A particle in a wavy disc with the harmonics 3 and 5

A hard wall follows (0.8ρ cos t, ρ sin t), with ρ = 1 + 0.1 cos 3t + 0.1 cos 5t. Bound the lowest eigenvalue λ of the continuum −∇² inside.

Bounds, including those on the sums u and v, are rounded outwards (lower ones down, upper ones up). Percentages come from the printed bounds.

The area is 0.808π, so Faber–Krahn gives λ ≥ 7.157. In polar coordinates, these two sums solve −∇²ψ = k²ψ exactly, for k = 2.7 and 2.95:

u = J₀(2.7r) + 0.08 J₁(2.7r) cos θ − 0.32 J₂(2.7r) cos 2θ + 0.91 J₃(2.7r) cos 3θ − 0.06 J₄(2.7r) cos 4θ + 6.9 J₅(2.7r) cos 5θ
v = J₀(2.95r) + 0.09 J₁(2.95r) cos θ − 0.44 J₂(2.95r) cos 2θ + 0.73 J₃(2.95r) cos 3θ + 0.17 J₄(2.95r) cos 4θ + 4.3 J₅(2.95r) cos 5θ

Along the part of the wall that symmetry doesn't repeat, with each term rounded to three decimals and left out if that gives zero:

t | r, θ | u on the wall | v on the wall
0° | 0.960, 0.0° | −0.093 + 0.038 − 0.147 + 0.213 − 0.005 + 0.158 = 0.164 | −0.198 + 0.036 − 0.211 + 0.203 + 0.019 + 0.145 = −0.006
15° | 0.894, 18.5° | −0.004 + 0.039 − 0.111 + 0.103 − 0.001 − 0.005 = 0.021 | −0.114 + 0.039 − 0.163 + 0.100 + 0.004 − 0.005 = −0.139
30° | 0.780, 35.8° | 0.163 + 0.037 − 0.038 − 0.040 + 0.002 − 0.062 = 0.062 | 0.054 + 0.039 − 0.057 − 0.039 − 0.008 − 0.058 = −0.069
45° | 0.777, 51.3° | 0.167 + 0.028 + 0.026 − 0.119 + 0.002 − 0.014 = 0.090 | 0.059 + 0.030 + 0.040 − 0.117 − 0.008 − 0.013 = −0.009
60° | 0.906, 65.2° | −0.022 + 0.017 + 0.091 − 0.181 + 0.001 + 0.101 = 0.007 | −0.131 + 0.017 + 0.133 − 0.175 − 0.002 + 0.094 = −0.064
75° | 1.013, 77.9° | −0.158 + 0.007 + 0.138 − 0.141 − 0.004 + 0.174 = 0.016 | −0.257 + 0.006 + 0.195 − 0.133 + 0.015 + 0.159 = −0.015
90° | 1.000, 90.0° | −0.142 + 0.150 − 0.006 = 0.002 | −0.243 + 0.213 + 0.021 = −0.009
105° | 0.962, 102.1° | −0.096 − 0.008 + 0.134 + 0.127 − 0.003 − 0.139 = 0.015 | −0.201 − 0.007 + 0.193 + 0.121 + 0.013 − 0.127 = −0.008
120° | 1.002, 114.8° | −0.144 − 0.015 + 0.098 + 0.223 + 0.001 − 0.158 = 0.005 | −0.244 − 0.013 + 0.138 + 0.212 − 0.003 − 0.144 = −0.054
135° | 1.034, 128.7° | −0.181 − 0.021 + 0.034 + 0.222 + 0.006 + 0.050 = 0.110 | −0.276 − 0.018 + 0.047 + 0.208 − 0.021 + 0.046 = −0.014
150° | 0.928, 144.2° | −0.052 − 0.032 − 0.045 + 0.059 + 0.004 + 0.136 = 0.070 | −0.159 − 0.031 − 0.066 + 0.057 − 0.014 + 0.125 = −0.088
165° | 0.736, 161.5° | 0.231 − 0.044 − 0.089 − 0.065 − 0.001 + 0.002 = 0.034 | 0.126 − 0.048 − 0.137 − 0.065 + 0.002 + 0.002 = −0.120
180° | 0.640, 180.0° | 0.382 − 0.046 − 0.092 − 0.081 − 0.001 − 0.024 = 0.138 | 0.289 − 0.052 − 0.144 − 0.081 + 0.005 − 0.023 = −0.006

A fine grid with a bound on the second derivative proves u ≥ 0.0020 and v ≤ −0.0035 on the whole wall. As v(0) = 1, a nodal domain of v lies inside, so λ ≤ 2.95² = 8.7025. If u were negative somewhere inside, that nodal domain would have the level 2.7², and so by Faber–Krahn an area of at least 0.7933π. For r ≤ 0.15, |Jₘ(x)| ≤ (x/2)ᵐ/m! gives u ≥ J₀(0.405) − 0.025 > 0. The remaining area 0.7855π is too small. So u is positive, and by Barta λ ≥ 2.7² = 7.29. Linear programs for the coefficients, which must leave a margin for the gaps in the grid, give:

highest order | lower | upper | gap/upper | time
0 | 5.3 | 14.2 | 63% | 0.2 s
1 | 5.5 | 11.5 | 52% | 0.4 s
2 | 5.6 | 10.3 | 46% | 0.4 s
4 | 6.34 | 9.41 | 33% | 0.6 s
7 | 7.34 | 8.62 | 15% | 0.8 s
11 | 7.67 | 8.26 | 7.1% | 1.1 s
17 | 7.82 | 8.11 | 3.6% | 1.4 s

The best lower bound, 7.82, beats Faber–Krahn by 9.3%.